# A lower bound for every wave function made of electron pairs in fixed orbitals: 12 electrons in 8 orbitals of trioxidane with its O3–H5 bond stretched to 1.10 Å

Trioxidane (H₂O₃, SMILES OOO, with its heavy atoms numbered from the left), with its O3–H5 bond stretched from 0.97 to 1.10 Å. Bond lengths in Å: O2–O3 1.39. We keep 12 electrons in 8 delocalized RHF/6-31G orbitals, named by their main parts, and freeze the other 14. Filled in the mean field: 1 = sp(O3) + sp(O2) + σ(O2–O3) + σ(O3–H5), 2 = sp(O3) − sp(O2) − σ(O2–O3) + σ(O3–H5), 3 = sp(O3) − sp(O2) + σ(O2–O3) − σ(O3–H5) − p(O2), 4 = sp(O3) + sp(O2) − σ(O2–O3) − p(O2) − p(O3), 5 = p(O3), 6 = sp(O3) − σ(O3–H5) + p(O2). Empty: 7 = σ*(O3–H5) − σ*(O2–O3), 8 = σ*(O3–H5) + σ*(O2–O3). Only h_pp and the Coulomb and exchange integrals are kept, as no others matter below.

H = Σ h_pq E_pq + ½ Σ (pq|rs) (E_pq E_rs − δ_qr E_ps), where E_pq = a†_p↑ a_q↑ + a†_p↓ a_q↓. It is defined by these rounded integrals, in units of 5 millihartree, with h_pq = h_qp and (pq|rs) = (qp|rs) = (rs|pq). Any others are zero.
h11 = −1471, h22 = −1306, h33 = −1219, h44 = −1239, h55 = −1258, h66 = −1188, h77 = −1138, h88 = −1076
(11|11) = 136, (11|22) = 111, (11|33) = 111, (11|44) = 111, (11|55) = 125, (11|66) = 108, (11|77) = 119, (11|88) = 111, (22|22) = 119, (22|33) = 103, (22|44) = 111, (22|55) = 101, (22|66) = 108, (22|77) = 103, (22|88) = 97, (33|33) = 107, (33|44) = 100, (33|55) = 103, (33|66) = 106, (33|77) = 102, (33|88) = 101, (44|44) = 116, (44|55) = 103, (44|66) = 105, (44|77) = 103, (44|88) = 95, (55|55) = 140, (55|66) = 99, (55|77) = 107, (55|88) = 111, (66|66) = 112, (66|77) = 101, (66|88) = 95, (77|77) = 116, (77|88) = 107, (88|88) = 119
(12|12) = 31, (13|13) = 17, (14|14) = 15, (15|15) = 19, (16|16) = 11, (17|17) = 19, (18|18) = 11, (23|23) = 14, (24|24) = 23, (25|25) = 13, (26|26) = 17, (27|27) = 11, (28|28) = 12, (34|34) = 5, (35|35) = 5, (36|36) = 36, (37|37) = 8, (38|38) = 18, (45|45) = 13, (46|46) = 10, (47|47) = 19, (48|48) = 10, (56|56) = 6, (57|57) = 7, (58|58) = 6, (67|67) = 9, (68|68) = 9, (78|78) = 22

Proved bounds are rounded outwards, the gaps between them come from the printed numbers, and a number after “at most” is rounded up. Means, estimates and other approximate numbers below are rounded one at a time, so a list of them can miss its exact total in the last digit, and one that shows as zero may just be small.

Let E be the lowest energy of 12 electrons among states in which each of these orbitals is either empty or doubly occupied (seniority zero). They include perfect pairing, the antisymmetrized geminal power and pair coupled cluster in these orbitals, so a lower bound on E limits the expectation value of H in any of those wave functions.

## Pairs as hard-core bosons

Let b_p = a_p↓ a_p↑ and N_p = b_p†b_p, which is 0 or 1. The b of different orbitals commute, and b_p b_p† = 1 − N_p. On these states
H = Σ_p (2 h_pp + (pp|pp)) N_p + Σ_{p<q} (4 (pp|qq) − 2 K_pq) N_p N_q + Σ_{p<q} K_pq (b_p†b_q + b_q†b_p),
with K_pq = (pq|pq). Count departures from the mean-field state Φ by x_i = 1 − N_i for its filled orbitals and x_a = N_a for its empty ones. Then the first two sums are
D = −8682 + 728 x1 + 553 x2 + 393 x3 + 374 x4 + 364 x5 + 320 x6 + 234 x7 + 275 x8 + 382 x1x2 + 410 x1x3 + 414 x1x4 + 462 x1x5 + 410 x1x6 − 438 x1x7 − 422 x1x8 + 384 x2x3 + 398 x2x4 + 378 x2x5 + 398 x2x6 − 390 x2x7 − 364 x2x8 + 390 x3x4 + 402 x3x5 + 352 x3x6 − 392 x3x7 − 368 x3x8 + 386 x4x5 + 400 x4x6 − 374 x4x7 − 360 x4x8 + 384 x5x6 − 414 x5x7 − 432 x5x8 − 386 x6x7 − 362 x6x8 + 384 x7x8

## A trial state

Moving a pair from i to a raises D by some Δ. If that were the only excitation, it would have the amplitude −t, with t = K/(Δ/2 + √(Δ²/4 + K²)), and would lower the energy by K t. These are the main ones. Of the twelve excitations with a nonzero K, we keep only the ten with the largest t.

| i → a | K | Δ | t | K t |
| --- | --- | --- | --- | --- |
| 1 → 7 | 19 | 524 | 0.0362 | 0.69 |
| 2 → 7 | 11 | 397 | 0.0277 | 0.30 |
| 3 → 7 | 8 | 235 | 0.034 | 0.27 |
| 3 → 8 | 18 | 300 | 0.060 | 1.08 |
| 4 → 7 | 19 | 234 | 0.0807 | 1.53 |
| 4 → 8 | 10 | 289 | 0.035 | 0.35 |
| 5 → 7 | 7 | 184 | 0.038 | 0.27 |
| 5 → 8 | 6 | 207 | 0.029 | 0.17 |
| 6 → 7 | 9 | 168 | 0.053 | 0.48 |
| 6 → 8 | 9 | 233 | 0.039 | 0.35 |

Tuning the amplitudes numerically for the lowest energy gives
ψ = exp(−0.03 b7†b1 − 0.02 b7†b2 − 0.02 b7†b3 − 0.05 b8†b3 − 0.07 b7†b4 − 0.03 b8†b4 − 0.02 b7†b5 − 0.02 b8†b5 − 0.04 b7†b6 − 0.03 b8†b6) Φ.
Summing exactly over its 25 configurations gives ⟨x⟩ ≈ (0.001, 0.000, 0.003, 0.006, 0.001, 0.002, 0.009, 0.005). D has the mean −8678.504 and the hops −7.859, both rounded up, so E ≤ −8686.36.

## A nearly linear bound on D

The squares will need a positive multiple of each x, so first get rid of most of D's products. They are large, but they are nearly those of the square of the total charge. With y_i = −x_i and y_a = x_a, the sum Σ y is zero, so we may subtract (Σ λ_p y_p)(Σ y). That takes λ_p + λ_q from the coefficient of each y_p y_q, and λ_p from that of x_p, as x² = x. If every y_p y_q had the same coefficient, taking each λ to be half of it would remove them all. In general we tune the λ numerically for the best final bound, together with the bounds on the products that remain. That tuning allows the square of any combination of the b, or of the b†, and not only the simpler squares in the next section. Tuning the λ, with general squares and nothing rounded, reaches a lower bound of about −8686.82 (computed, not proved). With
λ = (221, 165, 189, 173, 213, 171, 201, 187),
D = −8682 + 507 x1 + 388 x2 + 204 x3 + 201 x4 + 151 x5 + 149 x6 + 33 x7 + 88 x8 − 4 x1x2 + 20 x1x4 + 28 x1x5 + 18 x1x6 − 16 x1x7 − 14 x1x8 + 30 x2x3 + 60 x2x4 + 62 x2x6 − 24 x2x7 − 12 x2x8 + 28 x3x4 − 8 x3x6 − 2 x3x7 + 8 x3x8 + 56 x4x6 − 32 x5x8 − 14 x6x7 − 4 x6x8 − 4 x7x8
Keep each positive product k_ia x_i x_a whose filled and empty orbitals are joined by a hop, and drop the other positive products. Bound each negative one by its own x, using x_p (1 − x_q) ≥ 0:
−4 x1x2 ≥ −4 x2, −16 x1x7 ≥ −16 x1, −14 x1x8 ≥ −14 x1, −24 x2x7 ≥ −24 x2, −12 x2x8 ≥ −12 x2, −8 x3x6 ≥ −8 x6, −2 x3x7 ≥ −2 x3, −32 x5x8 ≥ −32 x5, −14 x6x7 ≥ −14 x6, −4 x6x8 ≥ −4 x6, −4 x7x8 ≥ −4 x8
That leaves
D ≥ −8682 + 477 x1 + 348 x2 + 202 x3 + 201 x4 + 119 x5 + 123 x6 + 33 x7 + 84 x8 + 8 x3x8

## Squares that vanish to first order

To first order in its amplitudes, a state like ψ is annihilated by B_i = b_i† + Σ_a t_ia b_a† and by B_a = b_a + Σ_i t_ia b_i. Subtract Σ z_p B_p†B_p from H. Subtract the square of b_i†b_a + t_ia too, with the weight k_ia, which uses up a kept product and costs k_ia t_ia². That removes the hop between i and a exactly if t_ia = K_ia/(z_i + z_a + k_ia). The squares of the B also contain z_p x_p + r_p (1 − x_p), where r_p = Σ_q z_q t_pq², which we round up, and the r are what lowers the bound. A hop c between two filled or two empty orbitals becomes a square when |c| (x_p + x_q) is added, so that is taken from the x too. The z should be as large as all this allows. Subtracting μ Σ y trades the filled orbitals' coefficients against the empty ones'. The numerically tuned value μ = −15 leaves room for
z = (370.3, 236.6, 113.1, 123.1, 50.5, 32.2, 32.9, 81.6)
B1 = b1† + (19/403.2) b7† + (11/451.9) b8†
B2 = b2† + (11/269.5) b7† + (12/318.2) b8†
B3 = b3† + (8/146) b7† + (18/202.7) b8†
B4 = b4† + (19/156) b7† + (10/204.7) b8†
B5 = b5† + (7/83.4) b7† + (6/132.1) b8†
B6 = b6† + (9/65.1) b7† + (9/113.8) b8†
B7 = b7 + (19/403.2) b1 + (11/269.5) b2 + (8/146) b3 + (19/156) b4 + (7/83.4) b5 + (9/65.1) b6
B8 = b8 + (11/451.9) b1 + (12/318.2) b2 + (18/202.7) b3 + (10/204.7) b4 + (6/132.1) b5 + (9/113.8) b6

The squares' cross terms also change the hops between two filled or two empty orbitals, to c = K_pq − Σ_s z_s t_ps t_qs. The table below adds up their unrounded sizes for each orbital, and rounds up. The c are about
30.86 for 1–2, 16.74 for 1–3, 14.71 for 1–4, 18.78 for 1–5, 10.63 for 1–6, 13.65 for 2–3, 22.69 for 2–4, 12.75 for 2–5, 16.57 for 2–6, 4.43 for 3–4, 4.52 for 3–5, 35.18 for 3–6, 12.48 for 4–5, 9.13 for 4–6, 5.33 for 5–6, 19.38 for 7–8

| orbital | coefficient of x, with μ | z | r | sizes of its leftover hops | what is left |
| --- | --- | --- | --- | --- | --- |
| 1 | 462 | 370.3 | 0.122 | 91.73 | 0.092 |
| 2 | 333 | 236.6 | 0.171 | 96.52 | 0.051 |
| 3 | 187 | 113.1 | 0.743 | 74.52 | 0.123 |
| 4 | 186 | 123.1 | 0.683 | 63.45 | 0.133 |
| 5 | 104 | 50.5 | 0.401 | 53.86 | 0.041 |
| 6 | 108 | 32.2 | 1.14 | 76.84 | 0.1 |
| 7 | 48 | 32.9 | 4.354 | 19.39 | 0.064 |
| 8 | 99 | 81.6 | 2.048 | 19.39 | 0.058 |

No leftover is negative. The terms k t² add up to at most 0.064. Hence E ≥ −8682 − 0.122 − 0.171 − 0.743 − 0.683 − 0.401 − 1.14 − 4.354 − 2.048 − 0.064 = −8691.726.

The lower bound is at most 5.37 below the upper bound. Evaluating each nonnegative part in ψ shows where that slack lies.

| part | slack |
| --- | --- |
| the squares for the filled orbitals | 2.08 |
| the squares for the empty orbitals | 1.19 |
| the squares for the leftover hops | 1.98 |
| the squares of the b_i†b_a + t | 0.01 |
| the products that were dropped or bounded | 0.09 |
| the leftover terms in x, and rounding | 0.01 |
| rounding of the total and of the rows above | 0.01 |

## Putting the other hops to work

A hop K between two filled or two empty orbitals was paid for by the plain square of b_p + b_q or its adjoint, which doesn't vanish on ψ. Use the square of B_p + B_q instead. It pays for part of the main hops as well, and should win back up to about K Σ_s (t_ps + t_qs)².

| hop | K | estimated gain |
| --- | --- | --- |
| 1–2 | 31 | 0.36 |
| 1–3 | 17 | 0.39 |
| 1–4 | 15 | 0.51 |
| 1–5 | 19 | 0.42 |
| 1–6 | 11 | 0.50 |
| 2–3 | 14 | 0.35 |
| 2–4 | 23 | 0.78 |
| 2–5 | 13 | 0.29 |
| 2–6 | 17 | 0.78 |
| 3–4 | 5 | 0.25 |
| 3–5 | 5 | 0.19 |
| 3–6 | 36 | 2.36 |
| 4–5 | 13 | 0.67 |
| 4–6 | 10 | 0.84 |
| 5–6 | 6 | 0.39 |
| 7–8 | 22 | 2.75 |

Do this for 1–2, 1–3, 1–4, 1–5, 1–6, 2–3, 2–4, 2–5, 2–6, 3–4, 3–5, 3–6, 4–5, 4–6, 5–6 and 7–8. So subtract Σ Z_pq B_p†B_q, where the matrix Z has z on its diagonal and these K off it, and is positive definite. The amplitudes must now solve Σ_j Z_ij t_ja + Σ_b t_ib Z_ba + k_ia t_ia = K_ia, and r_p = Σ t_pq Z_qs t_sp. With μ = −42, take
z = (434.2, 305.2, 159.1, 158, 76.1, 80, 75.7, 125.8)
B1 = b1† + 0.031 b7† + 0.0138 b8†
B2 = b2† + 0.0174 b7† + 0.0213 b8†
B3 = b3† + 0.0174 b7† + 0.0544 b8†
B4 = b4† + 0.0716 b7† + 0.0245 b8†
B5 = b5† + 0.0295 b7† + 0.0202 b8†
B6 = b6† + 0.0404 b7† + 0.0256 b8†
B7 = b7 + 0.031 b1 + 0.0174 b2 + 0.0174 b3 + 0.0716 b4 + 0.0295 b5 + 0.0404 b6
B8 = b8 + 0.0138 b1 + 0.0213 b2 + 0.0544 b3 + 0.0245 b4 + 0.0202 b5 + 0.0256 b6

The squares' cross terms also change the hops between two filled or two empty orbitals, to c = K_pq − Z_pq − Σ t_ps Z_su t_uq. The table below adds up their unrounded sizes for each orbital, and rounds up. The c are about
−0.10 for 1–2, −0.18 for 1–3, −0.25 for 1–4, −0.13 for 1–5, −0.17 for 1–6, −0.20 for 2–3, −0.20 for 2–4, −0.11 for 2–5, −0.15 for 2–6, −0.36 for 3–4, −0.22 for 3–5, −0.29 for 3–6, −0.27 for 4–5, −0.36 for 4–6, −0.19 for 5–6, −1.27 for 7–8

| orbital | coefficient of x, with μ | z | r | sizes of its leftover hops | what is left |
| --- | --- | --- | --- | --- | --- |
| 1 | 435 | 434.2 | 0.116 | 0.83 | 0.086 |
| 2 | 306 | 305.2 | 0.097 | 0.77 | 0.127 |
| 3 | 160 | 159.1 | 0.437 | 1.24 | 0.097 |
| 4 | 159 | 158 | 0.541 | 1.44 | 0.101 |
| 5 | 77 | 76.1 | 0.144 | 0.93 | 0.114 |
| 6 | 81 | 80 | 0.252 | 1.16 | 0.092 |
| 7 | 75 | 75.7 | 2.044 | 1.27 | 0.074 |
| 8 | 126 | 125.8 | 1.185 | 1.27 | 0.115 |

No leftover is negative. Rounding the amplitudes leaves hops between filled and empty orbitals whose sizes add up to at most 0.157. The terms k t² add up to at most 0.024. Hence E ≥ −8682 − 0.116 − 0.097 − 0.437 − 0.541 − 0.144 − 0.252 − 2.044 − 1.185 − 0.157 − 0.024 = −8686.997.

The lower bound is at most 0.64 below the upper bound. Evaluating each nonnegative part in ψ shows where that slack lies.

| part | slack |
| --- | --- |
| the squares for the filled orbitals | 0.25 |
| the squares for the empty orbitals | 0.11 |
| the squares for the leftover hops | 0.01 |
| the squares of the b_i†b_a + t | 0.00 |
| the products that were dropped or bounded | 0.09 |
| the leftover terms in x, and rounding | 0.17 |
| rounding of the total and of the rows above | 0.01 |

## Testing a natural-orbital functional

Piris's functional PNOF7 prescribes the means of x_p x_q and b_p†b_q directly, without a wave function. Pair the orbitals as 3–8 and 4–7, and let φ_p = √(⟨x_p⟩(1 − ⟨x_p⟩)). The two orbitals of a pair are excited together, with ⟨b_i†b_a⟩ = −φ_i. Orbitals of different pairs are excited independently, and yet have ⟨b_p†b_q⟩ = −φ_p φ_q. With ⟨x⟩ = 0.005 and 0.009 for the pairs, which is near its minimum, and 0 for any other orbital, its energy is about −8685.12. That is above the proved bound, so this test doesn't rule these means out.

## Result

So, rounding outwards, −8687.00 ≤ E ≤ −8686.36 is proved for this Hamiltonian. The window is 0.64 wide (about 3.2 millihartree), against the 4.36 by which the upper bound lies below the mean-field determinant. Diagonalizing in floating point gives E ≈ −8686.69, which isn't part of the proof.

# The same method for 10 electrons in 9 orbitals of indole

Indole (C₈H₇N, SMILES c1ccc2[nH]ccc2c1, with its heavy atoms numbered from the left). Bond lengths in Å: C1–C2 1.40; C2–C3, C1–C9 1.38; C3–C4, C8–C9 1.39; C4–C8 1.42. We keep 10 electrons in 9 delocalized RHF/6-31G orbitals, named by their main parts, and freeze the other 52. Filled in the mean field: 1 = σ(C3–C4), 2 = p(N) + π(C2–C3–C4) + π(C4–C8–C9), 3 = p(N) − π(C2–C3–C4) − π(C4–C8–C9) − π(C2–C1–C9), 4 = π(C2–C3–C4) − π(C4–C8–C9), 5 = p(N) − π(C2–C3–C4) − π(C4–C8–C9) + π(C2–C1–C9). Empty: 6 = π*(C1–C2–C3) − π*(C1–C9–C8), 7 = π*(C1–C2–C3) + π*(C1–C9–C8) − π*(C3–C4–C8), 8 = π*(C1–C2–C3) + π*(C1–C9–C8) + π*(C3–C4–C8), 9 = σ*(C3–C4). Only h_pp and the Coulomb and exchange integrals are kept, as no others matter below.

H = Σ h_pq E_pq + ½ Σ (pq|rs) (E_pq E_rs − δ_qr E_ps), where E_pq = a†_p↑ a_q↑ + a†_p↓ a_q↓. It is defined by these rounded integrals, in units of 10 millihartree, with h_pq = h_qp and (pq|rs) = (qp|rs) = (rs|pq). Any others are zero.
h11 = −398, h22 = −304, h33 = −263, h44 = −264, h55 = −264, h66 = −245, h77 = −248, h88 = −234, h99 = −279
(11|11) = 74, (11|22) = 36, (11|33) = 25, (11|44) = 30, (11|55) = 31, (11|66) = 33, (11|77) = 33, (11|88) = 34, (11|99) = 68, (22|22) = 37, (22|33) = 28, (22|44) = 24, (22|55) = 28, (22|66) = 25, (22|77) = 29, (22|88) = 28, (22|99) = 36, (33|33) = 28, (33|44) = 26, (33|55) = 27, (33|66) = 26, (33|77) = 28, (33|88) = 27, (33|99) = 25, (44|44) = 32, (44|55) = 26, (44|66) = 32, (44|77) = 28, (44|88) = 30, (44|99) = 30, (55|55) = 28, (55|66) = 27, (55|77) = 30, (55|88) = 29, (55|99) = 31, (66|66) = 34, (66|77) = 29, (66|88) = 32, (66|99) = 33, (77|77) = 33, (77|88) = 32, (77|99) = 33, (88|88) = 33, (88|99) = 35, (99|99) = 68
(12|12) = 2, (14|14) = 1, (15|15) = 2, (16|16) = 1, (17|17) = 1, (18|18) = 1, (19|19) = 15, (23|23) = 9, (24|24) = 3, (25|25) = 5, (26|26) = 2, (27|27) = 4, (28|28) = 3, (29|29) = 1, (34|34) = 6, (35|35) = 8, (36|36) = 3, (37|37) = 4, (38|38) = 3, (45|45) = 3, (46|46) = 8, (47|47) = 4, (48|48) = 4, (49|49) = 1, (56|56) = 5, (57|57) = 6, (58|58) = 4, (59|59) = 1, (67|67) = 3, (68|68) = 10, (69|69) = 1, (78|78) = 11, (79|79) = 1, (89|89) = 2

Let E be the lowest energy of 10 electrons among states in which each of these orbitals is either empty or doubly occupied (seniority zero).

## Pairs as hard-core bosons

On these states
H = Σ_p (2 h_pp + (pp|pp)) N_p + Σ_{p<q} (4 (pp|qq) − 2 K_pq) N_p N_q + Σ_{p<q} K_pq (b_p†b_q + b_q†b_p),
with K_pq = (pq|pq). Count departures from the mean-field state Φ by x_i = 1 − N_i for its filled orbitals and x_a = N_a for its empty ones. Then the first two sums are
D = −1741 + 244 x1 + 145 x2 + 120 x3 + 98 x4 + 88 x5 + 78 x6 + 91 x7 + 127 x8 + 234 x9 + 140 x1x2 + 100 x1x3 + 118 x1x4 + 120 x1x5 − 130 x1x6 − 130 x1x7 − 134 x1x8 − 242 x1x9 + 94 x2x3 + 90 x2x4 + 102 x2x5 − 96 x2x6 − 108 x2x7 − 106 x2x8 − 142 x2x9 + 92 x3x4 + 92 x3x5 − 98 x3x6 − 104 x3x7 − 102 x3x8 − 100 x3x9 + 98 x4x5 − 112 x4x6 − 104 x4x7 − 112 x4x8 − 118 x4x9 − 98 x5x6 − 108 x5x7 − 108 x5x8 − 122 x5x9 + 110 x6x7 + 108 x6x8 + 130 x6x9 + 106 x7x8 + 130 x7x9 + 136 x8x9

## A trial state

Of the 19 excitations with a nonzero K, we keep only the ten with the largest t.

| i → a | K | Δ | t | K t |
| --- | --- | --- | --- | --- |
| 1 → 9 | 15 | 236 | 0.063 | 0.95 |
| 2 → 7 | 4 | 128 | 0.031 | 0.12 |
| 3 → 6 | 3 | 100 | 0.030 | 0.09 |
| 3 → 7 | 4 | 107 | 0.037 | 0.15 |
| 4 → 6 | 8 | 64 | 0.123 | 0.98 |
| 4 → 7 | 4 | 85 | 0.047 | 0.19 |
| 4 → 8 | 4 | 113 | 0.035 | 0.14 |
| 5 → 6 | 5 | 68 | 0.073 | 0.37 |
| 5 → 7 | 6 | 71 | 0.084 | 0.50 |
| 5 → 8 | 4 | 107 | 0.037 | 0.15 |

Tuning the amplitudes numerically for the lowest energy gives
ψ = exp(−0.06 b9†b1 − 0.03 b7†b2 − 0.02 b6†b3 − 0.03 b7†b3 − 0.11 b6†b4 − 0.04 b7†b4 − 0.02 b8†b4 − 0.06 b6†b5 − 0.07 b7†b5 − 0.02 b8†b5) Φ.
Summing exactly over its 56 configurations gives ⟨x⟩ ≈ (0.004, 0.001, 0.001, 0.014, 0.009, 0.016, 0.008, 0.001, 0.004). D has the mean −1738.33 and the hops −5.82, both rounded up, so E ≤ −1744.15.

## A nearly linear bound on D

With y_i = −x_i and y_a = x_a, the sum Σ y is zero, so we may subtract (Σ λ_p y_p)(Σ y). Tuning the λ, with general squares and nothing rounded, reaches a lower bound of about −1744.43 (computed, not proved). With
λ = (73, 51, 43, 47, 49, 53, 57, 59, 73),
D = −1741 + 171 x1 + 94 x2 + 77 x3 + 51 x4 + 39 x5 + 25 x6 + 34 x7 + 68 x8 + 161 x9 + 16 x1x2 − 16 x1x3 − 2 x1x4 − 2 x1x5 − 4 x1x6 − 2 x1x8 − 96 x1x9 − 8 x2x4 + 2 x2x5 + 8 x2x6 + 4 x2x8 − 18 x2x9 + 2 x3x4 − 2 x3x6 − 4 x3x7 + 16 x3x9 + 2 x4x5 − 12 x4x6 − 6 x4x8 + 2 x4x9 + 4 x5x6 − 2 x5x7 − 4 x6x8 + 4 x6x9 − 10 x7x8 + 4 x8x9
Keep each positive product k_ia x_i x_a whose filled and empty orbitals are joined by a hop, and drop the other positive products. Bound each negative one by its own x, using x_p (1 − x_q) ≥ 0:
−16 x1x3 ≥ −16 x3, −2 x1x4 ≥ −2 x1, −2 x1x5 ≥ −2 x1, −4 x1x6 ≥ −4 x1, −2 x1x8 ≥ −2 x8, −96 x1x9 ≥ −50 x1 − 46 x9, −8 x2x4 ≥ −8 x2, −18 x2x9 ≥ −18 x2, −2 x3x6 ≥ −2 x3, −4 x3x7 ≥ −4 x3, −12 x4x6 ≥ −12 x4, −6 x4x8 ≥ −6 x8, −2 x5x7 ≥ −2 x7, −4 x6x8 ≥ −4 x8, −10 x7x8 ≥ −10 x8
That leaves
D ≥ −1741 + 113 x1 + 68 x2 + 55 x3 + 39 x4 + 39 x5 + 25 x6 + 32 x7 + 46 x8 + 115 x9 + 8 x2x6 + 4 x2x8 + 2 x4x9 + 4 x5x6

## Squares that vanish to first order

Subtract Σ z_p B_p†B_p from H. Subtract the square of b_i†b_a + t_ia too, with the weight k_ia, which uses up a kept product and costs k_ia t_ia². That removes the hop between i and a exactly if t_ia = K_ia/(z_i + z_a + k_ia). The numerically tuned value μ = −5 leaves room for
z = (103.7, 45, 28.4, 23.7, 18.8, 18.8, 24.3, 29.6, 116.7)
B1 = b1† + (1/122.5) b6† + (1/128) b7† + (1/133.3) b8† + (15/220.4) b9†
B2 = b2† + (2/71.8) b6† + (4/69.3) b7† + (3/78.6) b8† + (1/161.7) b9†
B3 = b3† + (3/47.2) b6† + (4/52.7) b7† + (3/58) b8†
B4 = b4† + (8/42.5) b6† + (4/48) b7† + (4/53.3) b8† + (1/142.4) b9†
B5 = b5† + (5/41.6) b6† + (6/43.1) b7† + (4/48.4) b8† + (1/135.5) b9†
B6 = b6 + (1/122.5) b1 + (2/71.8) b2 + (3/47.2) b3 + (8/42.5) b4 + (5/41.6) b5
B7 = b7 + (1/128) b1 + (4/69.3) b2 + (4/52.7) b3 + (4/48) b4 + (6/43.1) b5
B8 = b8 + (1/133.3) b1 + (3/78.6) b2 + (3/58) b3 + (4/53.3) b4 + (4/48.4) b5
B9 = b9 + (15/220.4) b1 + (1/161.7) b2 + (1/142.4) b4 + (1/135.5) b5

The squares' cross terms also change the hops between two filled or two empty orbitals, to c = K_pq − Σ_s z_s t_ps t_qs. The table below adds up their unrounded sizes for each orbital, and rounds up. The c are about
1.93 for 1–2, −0.04 for 1–3, 0.88 for 1–4, 1.88 for 1–5, 8.80 for 2–3, 2.69 for 2–4, 4.64 for 2–5, 5.51 for 3–4, 7.47 for 3–5, 2.10 for 4–5, 2.10 for 6–7, 9.33 for 6–8, 0.89 for 6–9, 10.42 for 7–8, 0.90 for 7–9, 1.91 for 8–9

| orbital | coefficient of x, with μ | z | r | sizes of its leftover hops | what is left |
| --- | --- | --- | --- | --- | --- |
| 1 | 108 | 103.7 | 0.545 | 4.73 | 0.115 |
| 2 | 63 | 45 | 0.144 | 18.07 | 0.074 |
| 3 | 50 | 28.4 | 0.296 | 21.82 | 0.076 |
| 4 | 34 | 23.7 | 1.008 | 11.19 | 0.118 |
| 5 | 34 | 18.8 | 0.952 | 16.1 | 0.052 |
| 6 | 30 | 18.8 | 1.268 | 12.32 | 0.148 |
| 7 | 37 | 24.3 | 0.849 | 13.42 | 0.129 |
| 8 | 51 | 29.6 | 0.41 | 21.67 | 0.14 |
| 9 | 120 | 116.7 | 0.485 | 3.7 | 0.085 |

No leftover is negative. The terms k t² add up to at most 0.07. Hence E ≥ −1741 − 0.545 − 0.144 − 0.296 − 1.008 − 0.952 − 1.268 − 0.849 − 0.41 − 0.485 − 0.07 = −1747.027.

The lower bound is at most 2.88 below the upper bound.

| part | slack |
| --- | --- |
| the squares for the filled orbitals | 0.86 |
| the squares for the empty orbitals | 0.84 |
| the squares for the leftover hops | 1.01 |
| the squares of the b_i†b_a + t | 0.03 |
| the products that were dropped or bounded | 0.12 |
| the leftover terms in x, and rounding | 0.01 |
| rounding of the total and of the rows above | 0.01 |

## Putting the other hops to work

A hop K between two filled or two empty orbitals was paid for by the plain square of b_p + b_q or its adjoint, which doesn't vanish on ψ. Use the square of B_p + B_q instead.

| hop | K | estimated gain |
| --- | --- | --- |
| 1–2 | 2 | 0.03 |
| 1–4 | 1 | 0.06 |
| 1–5 | 2 | 0.10 |
| 2–3 | 9 | 0.31 |
| 2–4 | 3 | 0.24 |
| 2–5 | 5 | 0.38 |
| 3–4 | 6 | 0.63 |
| 3–5 | 8 | 0.79 |
| 4–5 | 3 | 0.51 |
| 6–7 | 3 | 0.50 |
| 6–8 | 10 | 1.28 |
| 6–9 | 1 | 0.07 |
| 7–8 | 11 | 1.10 |
| 7–9 | 1 | 0.05 |
| 8–9 | 2 | 0.05 |

Do this for 1–5, 2–3, 2–4, 2–5, 3–4, 3–5, 4–5, 6–7, 6–8, 6–9 and 7–8, and skip any hop whose estimate is under 5% of the largest. So subtract Σ Z_pq B_p†B_q, where the matrix Z has z on its diagonal and these K off it, and is positive definite. The amplitudes must now solve Σ_j Z_ij t_ja + Σ_b t_ib Z_ba + k_ia t_ia = K_ia, and r_p = Σ t_pq Z_qs t_sp. With μ = −7, take
z = (103.5, 58.6, 47.5, 30.8, 31.4, 31.8, 37.8, 50.6, 119.4)
B1 = b1† + 0.0055 b6† + 0.0055 b7† + 0.0054 b8† + 0.0672 b9†
B2 = b2† + 0.0091 b6† + 0.0311 b7† + 0.0192 b8† + 0.0054 b9†
B3 = b3† + 0.0184 b6† + 0.0307 b7† + 0.0196 b8† − 0.0008 b9†
B4 = b4† + 0.1165 b6† + 0.0418 b7† + 0.026 b8† + 0.0056 b9†
B5 = b5† + 0.0587 b6† + 0.072 b7† + 0.0278 b8† + 0.0051 b9†
B6 = b6 + 0.0055 b1 + 0.0091 b2 + 0.0184 b3 + 0.1165 b4 + 0.0587 b5
B7 = b7 + 0.0055 b1 + 0.0311 b2 + 0.0307 b3 + 0.0418 b4 + 0.072 b5
B8 = b8 + 0.0054 b1 + 0.0192 b2 + 0.0196 b3 + 0.026 b4 + 0.0278 b5
B9 = b9 + 0.0672 b1 + 0.0054 b2 − 0.0008 b3 + 0.0056 b4 + 0.0051 b5

The squares' cross terms also change the hops between two filled or two empty orbitals, to c = K_pq − Z_pq − Σ t_ps Z_su t_uq. The table below adds up their unrounded sizes for each orbital, and rounds up. The c are about
1.94 for 1–2, −0.02 for 1–3, 0.90 for 1–4, −0.09 for 1–5, −0.08 for 2–3, −0.17 for 2–4, −0.18 for 2–5, −0.20 for 3–4, −0.20 for 3–5, −0.49 for 4–5, −0.45 for 6–7, −0.24 for 6–8, −0.09 for 6–9, −0.23 for 7–8, 0.92 for 7–9, 1.94 for 8–9

| orbital | coefficient of x, with μ | z | r | sizes of its leftover hops | what is left |
| --- | --- | --- | --- | --- | --- |
| 1 | 106 | 103.5 | 0.545 | 2.95 | 0.095 |
| 2 | 61 | 58.6 | 0.08 | 2.37 | 0.11 |
| 3 | 48 | 47.5 | 0.09 | 0.5 | 0.09 |
| 4 | 32 | 30.8 | 0.651 | 1.75 | 0.101 |
| 5 | 32 | 31.4 | 0.451 | 0.96 | 0.091 |
| 6 | 32 | 31.8 | 0.651 | 0.78 | 0.071 |
| 7 | 39 | 37.8 | 0.439 | 1.6 | 0.039 |
| 8 | 53 | 50.6 | 0.123 | 2.41 | 0.113 |
| 9 | 122 | 119.4 | 0.473 | 2.95 | 0.123 |

No leftover is negative. Rounding the amplitudes leaves hops between filled and empty orbitals whose sizes add up to at most 0.06. The terms k t² add up to at most 0.016. Hence E ≥ −1741 − 0.545 − 0.08 − 0.09 − 0.651 − 0.451 − 0.651 − 0.439 − 0.123 − 0.473 − 0.06 − 0.016 = −1744.579.

The lower bound is at most 0.43 below the upper bound.

| part | slack |
| --- | --- |
| the squares for the filled orbitals | 0.09 |
| the squares for the empty orbitals | 0.09 |
| the squares for the leftover hops | 0.06 |
| the squares of the b_i†b_a + t | 0.00 |
| the products that were dropped or bounded | 0.12 |
| the leftover terms in x, and rounding | 0.07 |

## Testing a natural-orbital functional

Piris's functional PNOF7 prescribes the means of x_p x_q and b_p†b_q directly, without a wave function. Pair the orbitals as 1–9, 4–6 and 5–7, and let φ_p = √(⟨x_p⟩(1 − ⟨x_p⟩)). With ⟨x⟩ = 0.005, 0.023 and 0.014 for the pairs, which is near its minimum, and 0 for any other orbital, its energy is about −1743.97. That is above the proved bound, so this test doesn't rule these means out. We paired only orbitals whose t in the first table is over 0.05, and more pairs could lower that energy.

## Result

So, rounding outwards, −1744.58 ≤ E ≤ −1744.15 is proved for this Hamiltonian. The window is 0.43 wide (about 4.3 millihartree), against the 3.15 by which the upper bound lies below the mean-field determinant. Diagonalizing in floating point gives E ≈ −1744.26, which isn't part of the proof.